Is there a gap in a chain of 4 species with biased exchange?

Each site of an infinite chain has the states |0⟩, |1⟩, |2⟩, |3⟩, and H = Σhᵢ, where hᵢ acts on 2 consecutive sites as P₁ + P₂ + P₃ + P₄ + P₅ + (1/4)P₆, with orthogonal projectors on
P₁: |02⟩ − 4|20⟩
P₂: |03⟩ − 2|30⟩
P₃: |12⟩ − 3|21⟩
P₄: |13⟩ − 2|31⟩
P₅: |23⟩ − 2|32⟩
P₆: the span of |11⟩, |33⟩
Bound Δ, the infimum of the positive spectrum over all finite defects and domain walls between zero-energy states.

All bounds are rounded outwards (lower ones down, upper ones up). The percentage width comes from the printed bounds, as does the percentage after “at least”, which is rounded down.

The moves conserve the counts N(1), N(2) and N(3). Up to period 3, the repeating patterns on which no term acts are 0, 2, 01 and 001.

Upper bounds. H maps a finite defect in such patterns only to other shapes and positions of it, and any positive level among these is at least Δ (z is the Bloch phase per step, tried at ±1). A search of hundreds of defects for low levels gave these examples:
- …000 2 000… only hops, in steps of 1. On it 17H = 17 − 4z − 4z⁻¹. At z = 1 this is 9/17.
- …222 1 222… only hops, in steps of 1. On it 10H = 10 − 3z − 3z⁻¹. At z = 1 this is 2/5.
- …000 3 000… only hops, in steps of 1. On it 5H = 5 − 2z − 2z⁻¹. At z = 1 this is 1/5.

On 3 sites, h₁+h₂ splits the strings on which it acts into connected classes. Those with the lowest nonzero levels are:
002 020 200 (and 1 more with this spectrum): [[1,−4,0], [−4,17,−4], [0,−4,16]]/17, eigenvalues 0, 13/17, 21/17
003 030 300 (and 3 more with this spectrum): [[1,−2,0], [−2,5,−2], [0,−2,4]]/5, eigenvalues 0, 3/5, 7/5
011 (and 1 more with this spectrum): 1/4
023 032 203 230 302 320 (and 1 more with this spectrum): [[22,−34,−20,0,0,0], [−34,85,0,0,−34,0], [−20,0,97,−34,0,0], [0,0,−34,85,0,−34], [0,−34,0,0,73,−20], [0,0,0,−34,−20,148]]/85, eigenvalues 0, 3/5 (×2), 7/5 (×2), 2
033 303 330 (and 3 more with this spectrum): [[9,−8,0], [−8,20,−8], [0,−8,21]]/20, characteristic polynomial 400x³ − 1000x² + 661x − 93, eigenvalues 0.192, 0.804, 1.50
102 120 210: [[10,−40,0], [−40,177,−51], [0,−51,153]]/170, characteristic polynomial x(85x² − 170x + 77), eigenvalues 0, (85 − 2√170)/85, (85 + 2√170)/85
111 (and 1 more with this spectrum): 1/2
112 121 211: [[7,−6,0], [−6,20,−6], [0,−6,23]]/20, characteristic polynomial 400x³ − 1000x² + 689x − 107, eigenvalues 0.219, 0.863, 1.42
122 212 221: [[1,−3,0], [−3,10,−3], [0,−3,9]]/10, eigenvalues 0, 7/10, 13/10

A short certificate, checked exactly, is M = {h₁,h₂} + ΣᵢΣ_P aᵢ(P) g(P) Pᵢ ≥ 0, where h = Σg(P) P:
projector | g | a₁, a₂ | g − Σa
P₁, P₂, P₅ | 1 | 0.6, 0.35 | 0.05
P₃, P₄ | 1 | 0.5, 0.45 | 0.05
P₆ | 1/4 | 0.1, 0.1 | 0.05
The anticommutators have total weight 1 at distance 1, as in H², and farther terms commute and have products ≥ 0. So the translates of M add up to at most H² − 0.05H, and Δ ≥ 0.05.

Lower bounds. Let εₘ be the least nonzero level of m consecutive terms with open ends. Terms more than 1 apart commute, so their products are ≥ 0, and ‖h‖ ≤ 1. Squaring the block and adding its translates, as Knabe did, then gives Δ ≥ (mεₘ − 1)/(m − 1), which no length below makes positive. Gosset and Mozgunov's weights j(m + 1 − j) on the terms give (35/32)(ε₅ − 1/7) at m = 5. More flexibly, a semidefinite program makes Σᵢⱼhᵢhⱼ/(m − |i − j|) − γΣhᵢ/m + Y⊗1 − 1⊗Y ≥ 0 on the block, where Y acts on the excited states of m − 1 terms, within each class of strings that they connect. Over all translates Y cancels and only distant products are missing, so H² ≥ γH and Δ ≥ γ.
m | largest matrix | εₘ ≥ | in the class of | Gosset–Mozgunov | unknowns in Y | γ | seconds
2 | 6 | 0.1923 | 033 | none | 7 | 0.159 | 0.07
3 | 12 | 0.1733 | 0033 | none | 91 | 0.199999 | 0.3
4 | 30 | 0.1657 | 00033 | none | – | not run | 0.1
5 | 90 | 0.1623 | 000033 | 0.0212 | – | not run | 0.3

What mattered at m = 3. Each version of that inequality is limited by a worst block state (uncertified), whose products at distance 0, 1, … add up to about the best γ, in units of its energy. With Y = 0 it has 11, 32, 57% of its energy on successive terms (averaged over degenerate states), whereas Y forces equal shares.
version | % of its energy in the leading parts of h | products by distance | γ
Y = 0 | P₆: 70, P₂: 12, P₅: 11, P₄: 7 | 0.4767, −0.4148, 0.0002 | 0.0620
no products beyond distance 1 | P₆: 63, P₅: 19, P₄: 12, P₃: 5, the rest: 1 | 0.524, −0.337 | 0.186
full | P₂: 47, P₅: 32, P₄: 21 | 1.000, −0.800, ≈0 | 0.199999

So 0.199999 ≤ Δ ≤ 1/5, a width of under 0.001% of the upper bound. The level ε₅ ≤ 0.1624, with 1, 2, 7, 20, 70% of its energy on successive terms (averaged over its degenerate states), lies at least 18% below Δ: the ends put it inside the bulk gap.